Weighted clusters for the SU(3) Heisenberg model on the CdSO₄ net, J = (1, 1)

SU(3) spins, each with three colours, sit on the infinite CdSO₄ net (layers of parallel chains, stacked crosswise). Its 3D cell has two sites (A1, A2), and A1(1,0,0) is A1 shifted by (1,0,0) cells. Each cell's four bonds form two symmetry classes:
class 1, J₁ = 1: A1–A1(1,0,0), A2–A2(0,1,0) (making chains)
class 2, J₂ = 1: A1–A2, A1–A2(0,0,1) (making chains)
H = Σ J Pᵢⱼ counts each bond once. Pᵢⱼ swaps two sites' colours. Bound the ground-state energy per site, e.

Bounds are rounded outwards (lower ones down, upper ones up), and a tiny safety margin can shift even round values. Unless stated otherwise, gaps and percentages come from the printed numbers.

Let p₁, p₂ be the means of ⟨P⟩ over each class. Then e = p₁ + p₂. The contents of Young diagrams with at most three rows show 2p₁ + 2p₂ ≥ −2 on a four-arm star (A1, A2, A1(1,0,0), A1(−1,0,0), A2(0,0,1)). Multiplying by 0.5 gives e ≥ −1.0000.

Any state bounds e from above. These repeat a unit along the given cell vectors, perhaps with commuting or disjoint gates on top, so that interval arithmetic can evaluate them on the infinite lattice.
optimized unit | repeated by | e ≤
four unentangled spins | (1,1,0) (1,−1,0) (0,0,1) | 10⁻⁶
one 10-site and one 6-site cluster | (2,−1,1) (1,2,0) (1,−1,−1) | −0.3790
one 10-site and one 6-site cluster joined by four 3-site and two 2-site gates | (2,−1,1) (1,2,0) (1,−1,−1) | −0.5025

For Anderson's cluster bound, spread one cell's total couplings, 2 for p₁ and 2 for p₂, over the matching terms in a cluster, to make an operator W. Averaged over its symmetry copies, ⟨W⟩ = 2e in the ground state, so e ≥ λ/2 for its lowest eigenvalue λ. The weights can be tuned, and other terms added with weights that cancel over equivalent places, since neither changes that average. These are five of 32 clusters tried with tuned weights, each the best trade-off of bound and simplicity in its size range, except IV, picked as a weaker contrast:
I, A1 with its four neighbours: A1, A1(1,0,0), A1(−1,0,0), A2, A2(0,0,1)
II, A1 with its four neighbours and one further site: A1, A1(−1,0,0), A1(1,0,0), A2, A2(0,0,1), A1(−2,0,0)
III, a class-2 bond with its six neighbours: A1, A2, A1(0,0,−1), A2(0,0,1), A1(1,0,0), A1(−1,0,0), A2(0,1,0), A2(0,−1,0)
IV, A1 with its four neighbours and four further sites: A1, A1(1,0,0), A1(−1,0,0), A2, A2(0,0,1), A1(2,0,0), A1(−2,0,0), A1(3,0,0), A1(−3,0,0)
V, a class-2 bond with its six neighbours and three further sites: A1, A2, A1(−1,0,0), A1(1,0,0), A2(0,1,0), A2(0,−1,0), A1(0,0,−1), A2(0,0,1), A2(−1,0,0), A1(−1,0,−1), A2(1,0,0)

The table has certified lower bounds on e, with the number of free weights in brackets. The gap is from a row's best bound to the best trial state's energy, relative to 1.1692, that state's depth below the infinite-temperature energy 2/3.
cluster | sites | bonds by class | equal weights | tuned weights | added pair terms | added three-site terms | gap | seconds
I | 5 | 2+2 | −1.0001 | none free | none free | none free | 43% | <0.1
II | 6 | 3+2 | −1.2452 | −1.0001 (2) | −1.0001 (4) | −1.0001 (8) | 43% | 0.2
III | 8 | 4+3 | −1.1189 | −0.9909 (1) | −0.9909 (2) | −0.9875 (4) | 41% | 0.3
IV | 9 | 6+2 | −1.5858 | −1.0001 (2) | −1.0001 (6) | −0.9990 (16) | 42% | 1
V | 11 | 5+6 | −1.2424 | −0.9819 (8) | −0.9603 (31) | not run | 39% | 12
On V, tuned weights close 35% of the gap from −1.2424 and added pair terms 2.9%. The 8 sites of III beat the 9 of IV by 0.0115.

Number the sites of V from 1 to 11. Each row's terms share its weight evenly.
for | terms | equal weight | mean in a ground state of that W | tuned weight
p₁ | 1–3 | 0.4 | −0.691 | 0.624
p₁ | 1–4 | 0.4 | −0.304 | 0.625
p₁ | 2–5, 2–6 | 0.8 | −0.906 | 0.748
p₁ | 7–10 | 0.4 | −0.924 | 0.003
p₂ | 1–2 | 1/3 | 0.059 | 1.03
p₂ | 1–8 | 1/3 | −0.771 | 0.487
p₂ | 2–7 | 1/3 | −0.055 | 0.379
p₂ | 3–9 | 1/3 | −0.502 | 0.052
p₂ | 4–11 | 1/3 | −0.919 | 0.051
p₂ | 9–10 | 1/3 | −0.788 | 0.001
Equal weights let p₂ be −0.919 on 4–11 but 0.059 on the equivalent 1–2. Tuning gives these two terms the weights 0.051 and 1.0, and both means become −0.336 in a mixture of the tuned W's lowest states. For the Young diagrams [4,4,3], [5,4,2], [5,3,3], [6,3,2], [7,2,2], W's lowest levels are −1.9636, −1.9626, −1.9614, −1.9573, −1.9213, and no other sector goes below the least of them. With these rounded weights, interval Cholesky factorization proves W ≥ −1.9637, so e ≥ −0.9819.

That optimum still tells apart operators that the lattice makes equivalent. Added terms equalize the sets (a), (b) and (c) in turn, each the best of up to four tried, using 13 of the 23 further free weights.
set | added terms | mean just before its turn | weight
(a) | P on 3–4 | −0.334 | 0.053
(a) | P on 5–6 | −0.777 | −0.053
(b) | P on 1–5, 1–6 | 0.499 | 0.092
(b) | P on 1–9 | 0.305 | −0.012
(b) | P on 1–11 | 0.309 | −0.021
(b) | P on 2–3 | 0.454 | 0.052
(b) | P on 2–4 | 0.449 | 0.054
(b) | P on 2–10 | 0.361 | −0.003
(b) | P on 3–8 | 0.260 | −0.021
(b) | P on 4–8 | 0.281 | −0.018
(b) | P on 5–7, 6–7 | 0.222 | −0.093
(b) | P on 7–9 | 0.140 | −0.012
(b) | P on 7–11 | 0.228 | −0.018
(c) | P on 3–11 | 0.541 | 0.002
(c) | P on 4–9 | 0.541 | 0.015
(c) | P on 10–11 | 0.128 | −0.017
The ten earlier weights are now 0.571, 0.567, 0.831, 0.031, 0.905, 0.48, 0.4, 0.1, 0.101, 0.014. With this rounding, W ≥ −1.9232, so e ≥ −0.9616, a gain of 0.0203. With unrounded weights, the three steps bring 18%, 76% and 6% of the gain. The table's −0.9603 comes from a separate certificate, with all 31 free weights tuned to seven decimals.

The best lower bound is the table's entry for V with added pair terms, whose certificate isn't printed. So −0.9603 ≤ e ≤ −0.5025, which is 0.5025 to 0.9603 below the unentangled state's 0. Diagonalizing 10 sites with periods (1,2,1) (1,1,−1) (1,−1,0) gives an uncertified −0.6633.
uncertified mean | optimum of cluster V | best trial state | difference × coefficient in e
p₁ | −0.6403 | −0.2180 | 0.4223
p₂ | −0.3199 | −0.2845 | 0.0354
The last column adds up to 0.4577, which differs from cluster V's gap of 0.4578 owing to rounding.

Retuning cluster III, without added terms, at other values of J₂ gives these bounds, beside its uncertified means:
J₂ | e ≥ | p₁ | p₂
0.25 | −0.9366 | −0.98 | 0.17
0.5 | −0.9160 | −0.91 | −0.004
0.75 | −0.9367 | −0.82 | −0.16
1.25 | −1.0987 | −0.40 | −0.56
1.5 | −1.2493 | −0.32 | −0.62
2 | −1.5799 | −0.21 | −0.69
Used as a trial state at another J₂, the original ground state has energy e + (p₂)(J₂ − 1), which can't be below that row's bound. Since e ≤ −0.5025, J₂ = 0.25 gives p₂ ≤ (−0.9366 + 0.5025)/(−0.75) ≤ 0.579.